Closed-form bounds for benzo[a]tetracene in the Hubbard model

The molecule is C₂₂H₁₄, with the SMILES c1ccc2cc3cc4c(ccc5ccccc54)cc3cc2c1. Its 22 carbons, numbered in that order, have one π orbital each, and the 26 bonds are 1–2–…–17, 18–19–20–21–22, 1–22, 4–21, 6–19, 8–17, 9–18 and 12–17. The Hamiltonian is H = −t Σ hᵢⱼ + U Σ nᵢ↑nᵢ↓, where hᵢⱼ = Σσ (c†ᵢσ cⱼσ + h.c.) hops along a bond. Here t = 1 and U = 2, so energies are in units of t.

We bracket E₀, the lowest energy of this finite lattice model with 22 π electrons, from the bond graph and its spectrum. Working figures are rounded, while bounds come from interval arithmetic.

Bounds are rounded outwards (lower ones down, upper ones up), and working figures to the nearest. Gaps and percentages come from the printed bounds.

The graph is bipartite, with the 11 atoms 1, 3, 5, 7, 9, 11, 13, 15, 17, 19 and 21 on one sublattice and 11 on the other, so by Lieb's theorem the ground state has spin 0. Its adjacency matrix A has no zero eigenvalues, and the eigenvalues are ±x, where y = x² solves y¹¹ − 26y¹⁰ + 287y⁹ − … − 81 = 0. So x = 2.5091, 2.3034, 1.9676, 1.6335, 1.4733, 1.3497, 1.1797, 1.0867, 0.8454, 0.6874 and 0.3271. Dropping the repulsion gives E₀ ≥ −2Σx ≥ −30.726.

At half filling the repulsion equals Σ(nᵢ − 1)². Shared equally among each atom's bonds, it leaves 26 dimers, whose lowest states are singlets at w/2 − √(w²/4 + 4), with w the mean of 2/degree over the two ends.

degrees | bonds | w | energy ≥
2 and 2 | 7 | 1 | −1.5616
2 and 3 | 14 | 5/6 | −1.6263
3 and 3 | 5 | 2/3 | −1.6943

These add up to −42.1709, worse than dropping the repulsion. Give each atom all of its repulsion and half of each hop. Its d neighbours act as one orbital with hopping √d/2, so that star's lowest energy is 0.5 − √(0.25 + d). With 14 of degree 2 and eight of degree 3, E₀ ≥ −14×1.0000 − 8×1.3028 = −24.4224.

Langer and Mattis's bound splits H − 11 by spin, into two copies of Tσ + 0.5Σsᵢ(nᵢσ − ½), where Tσ is one spin's hopping and sᵢ = 2nᵢ,−σ − 1 = ±1 is conserved. With s the diagonal matrix of those signs, each is at least −½tr√(A² + 0.25 − 0.5(As + sA)). Changing sign on one sublattice reverses only the last term, so by concavity it can be dropped:
E₀ ≥ 11 − tr√(A² + 0.25) ≈ 11 − 2(2.5584 + 2.3570 + 2.0301 + 1.7083 + 1.5558 + 1.4393 + 1.2813 + 1.1962 + 0.9822 + 0.8500 + 0.5975) = −22.1122, and the certified bound is E₀ ≥ −22.113.

From above, the free determinant has double occupancy 1/4 on each atom, so E₀ ≤ 11 − 2Σx ≤ −19.725. A self-consistent unrestricted determinant reaches −19.737, with |n↑ − n↓| = 0.29 (20), 0.28 (5), 0.26 (18), 0.24 (7), 0.18 (3, 22), 0.16 (11), 0.15 (1, 2, 10), 0.12 (4, 6, 8, 9, 19, 21), 0.09 (13, 16), 0.08 (14, 15, 17) and 0.07 (12) on the atoms in brackets.

The free determinant Φ can also be mixed with Σ(nᵢ↑ − ½)(nᵢ↓ − ½)Φ. Φ's bond orders pᵢⱼ = (sign A)ᵢⱼ run from 0.443 on 8–17 to 0.785 on 10–11. Before rounding, they have Σp⁴ = 3.7351 over all pairs and Σp³ = 5.7309 over bonds. By Wick's theorem the new state has norm² v = (22 + 2×3.7351)/16 = 1.8419, and lies (30.7258 + 2×5.7309)/(4v) = 5.7261 above Φ. This two-state mixture has about −19.7258 + 2.86305 − √(2.86305² + 4v), and gives E₀ ≤ −20.807.

With the two-state mixture, −22.113 ≤ E₀ ≤ −20.807, a gap of 6.3% of that state's binding energy from separate atoms. Redoing the closed-form constructions at other U gives:

U | E₀ ≥ | ≤ free determinant | ≤ two-state mixture | gap to the best of these
0.25 | −29.393 | −29.350 | −29.370 | 0.078%
0.5 | −28.143 | −27.975 | −28.054 | 0.32%
1 | −25.875 | −25.225 | −25.531 | 1.3%
3 | −19.152 | −14.225 | −16.339 | 17%
4 | −16.787 | −8.725 | −11.999 | 40%